Beyond T2 with three-electron density matrices: malonaldehyde enol (C₃H₄O₂) with C3–H4 at 1.3 Å, (6e, 6o)

The model geometry is planar Cs, with these bond lengths in Å: C1–O1 1.31; C1–C2 1.36; C2–C3 1.43; C3–O2 1.23; O1–H1 1.00; C1–H2 1.09; C2–H3 1.07; C3–H4 1.10. Angles: O1–C1–C2 124°, C3–C2–C1 120°, O2–C3–C2 124°, H2–C1–C2 122°, H3–C2–C1 121°, H1–O1–C1 107°, H4–C3–C2 116°. Dihedrals: O1–C1–C2–C3 0°, O2–C3–C2–C1 0°, H1–O1–C1–C2 0°. From there C3–H4 is set to 1.3 Å, the pieces moving rigidly. H is the Coulomb Hamiltonian of 6 electrons in the 6 natural orbitals of a ¹A′ CASSCF/6-31G solution, with 16 inner orbitals (15 a′, 1 a″) kept full. This finite model is defined by its integrals in double precision, and its lower bounds say nothing about the continuum.

Orbitals (Cs labels; main atomic weights):
1 (a′): σ(C3–H4); H4 1s 46%, C3 2p 38%
2 (a″): π(C–C, C–O); C2 2p 39%, C3 2p 28%, C1 2p 16%
3 (a″): π(C1–C2, C3–O2); O2 2p 51%, C2 2p 19%
4 (a″): π*(C3–O2); C3 2p 34%, C1 2p 30%, O2 2p 24%
5 (a″): π*(C–C, C–O); C2 2p 36%, C3 2p 26%, C1 2p 25%
6 (a′): σ*(C3–H4); H4 1s 52%, C3 2p 27%

The determinant Φ with occupations |222000⟩ lies at −265.4797 hartree. E is H's lowest singlet eigenvalue, in millihartree (mEh) from there, and −E will be called the correlation energy. How much of the gap that the two-electron conditions leave do the four three-electron conditions close, and which of them matter?

Energy bounds are rounded outwards (lower ones down, upper ones up). The gaps and percentages that follow come from the printed numbers.

⟨H⟩ is linear in the one- and two-electron density matrices (the moments), so its minimum under conditions that every state obeys is a lower bound, here certified in interval arithmetic. The minimizing moments are called the optimum. With annihilators a, occupations n = a†a and their total N, ⟨B†B⟩ ≥ 0 for any linear combination B of monomials aa (D), a†a† (Q) or a†a (G). For aaa (T1) or a†aa (T2), the three-electron terms cancel in ⟨B†B + BB†⟩ ≥ 0. The moments are spin-invariant, and obey the sum rules ⟨X(N − 6)⟩ = ⟨XS_z⟩ = 0 for X = 1 or a†a.

Full CI (95 ¹A′ functions) gives a state Ψ with the leading weights |222000⟩ 0.907, |211110⟩ 0.027, |220200⟩ 0.026, |022002⟩ 0.016, |202200⟩ 0.0061, |202020⟩ 0.0059. Ψ proves E ≤ −85.9412 and is numerically exact, so a lower bound's gap to that is its own slack. With two-electron moments alone:
conditions | E ≥ | gap | gap over −E | seconds
DQG | −91.67 | 5.7288 | 6.7% | 0.09
DQG+T1 | −86.637 | 0.6958 | 0.81% | 0.2
DQG+T1+T2 | −85.9976 | 0.0564 | 0.066% | 0.7

T1 and T2 each ask only that a sum of two squares be positive. With three-electron moments as further unknowns, each square can be held positive alone: ⟨B†B⟩ ≥ 0 for B of type aaa (D3) and a†a†a† (Q3), which add up to T1, and a†aa (E3) and a†a†a (F3), which add up to T2. The sum rules, now also with X = a†a†aa, tie the 20 electron triples to the 15 pairs. The unknowns grow from 204 to 1,579, and the new conditions are matrices of these sizes, by spatial symmetry.
operators | a′ | a″
D3, Q3, spin 1/2 | 34 | 36
D3, Q3, spin 3/2 | 12 | 8
E3, F3, spin 1/2 | 104 | 112
E3, F3, spin 3/2 | 46 | 44

Each line below adds some of them to DQG+T1+T2. An eigenvalue is the least value of a condition's mean square over B with coefficients of norm 1, and the last column has those below −10⁻⁵ of the conditions left out, at the optimum found. That optimum is uncertified. Its three-electron moments do not enter ⟨H⟩ and need not be unique, so one violated inequality can sometimes be mended at no cost, even where the whole condition cannot.
added | E ≥ | gap over −E | share of the DQG+T1+T2 gap closed | seconds | eigenvalues
D3 and Q3 | −85.9969 | 0.065% | 1.2% | 4.5 | E3 −0.0011, F3 −0.0012
E3 | −85.9485 | 0.0085% | 87% | 6.0 | Q3 −0.00032, F3 −0.00041
F3 | −85.9475 | 0.0073% | 89% | 6.1 | D3 −0.00021, E3 −0.00025
E3 and F3 | −85.9425 | 0.0015% | 98% | 8.1 | –
all four | −85.9425 | 0.0015% | 98% | 8.2 | –

With D3 and Q3, the optimum violates F3, for example on orbitals 1 [σ(C3–H4)], 3 [π(C1–C2, C3–O2)] and 6 [σ*(C3–H4)]. Take B₁ = a†₃↑a†₆↑a₁↓ and B₂ = a†₁↑a†₃↑a₆↓.
rounded mean of | Ψ | optimum
B₁†B₁ = n₁↓(1−n₃↑)(1−n₆↑) = n₁↓ − n₁↓n₃↑ − n₁↓n₆↑ + n₁↓n₃↑n₆↑ | 0.04674 | 0.04690
B₂†B₂ = (1−n₁↑)(1−n₃↑)n₆↓ | 0.00082 | 0.00065
B₁†B₂ = (1−n₃↑)a†₁↑a†₁↓a₆↓a₆↑ | −0.00617 | −0.00623
In the last column the cross term's size exceeds the Cauchy–Schwarz limit √(0.04690×0.00065) = 0.00552. For B = B₁ + 6B₂, ⟨B†B⟩ = 0.04690 + 36×0.00065 − 12×0.00623 = −0.00446, against 0.00222 in Ψ. T2 lets this pass, because the optimum's ⟨BB†⟩ is about 32, which makes up for it. Imposing this 2×2 block alone gives E ≥ −85.9966, closing 0.5% of the gap of that rung.

The optima can be compared with Ψ. In this selection, n with no arrow counts both spins, and S is an orbital's spin.
rounded mean of | Ψ | all four | DQG+T1+T2 | DQG
n₁ | 1.963 | 1.963 | 1.963 | 1.960
n₂ | 1.942 | 1.942 | 1.941 | 1.937
n₃ | 1.904 | 1.904 | 1.904 | 1.898
n₄ | 0.098 | 0.098 | 0.098 | 0.103
n₅ | 0.057 | 0.057 | 0.057 | 0.062
n₆ | 0.036 | 0.036 | 0.036 | 0.039
a†₄↑a†₄↓a₃↓a₃↑ | −0.158 | −0.158 | −0.158 | −0.169
a†₆↑a†₆↓a₁↓a₁↑ | −0.129 | −0.129 | −0.129 | −0.133
a†₅↑a†₅↓a₂↓a₂↑ | −0.080 | −0.080 | −0.080 | −0.098
S₂·S₃ | −0.020 | −0.020 | −0.020 | −0.013
S₄·S₅ | −0.020 | −0.020 | −0.020 | −0.013

So −85.9425 ≤ E ≤ −85.9412. The three-electron conditions divide the gap by about 0.0564/0.0013 = 43, for 12 times the run time.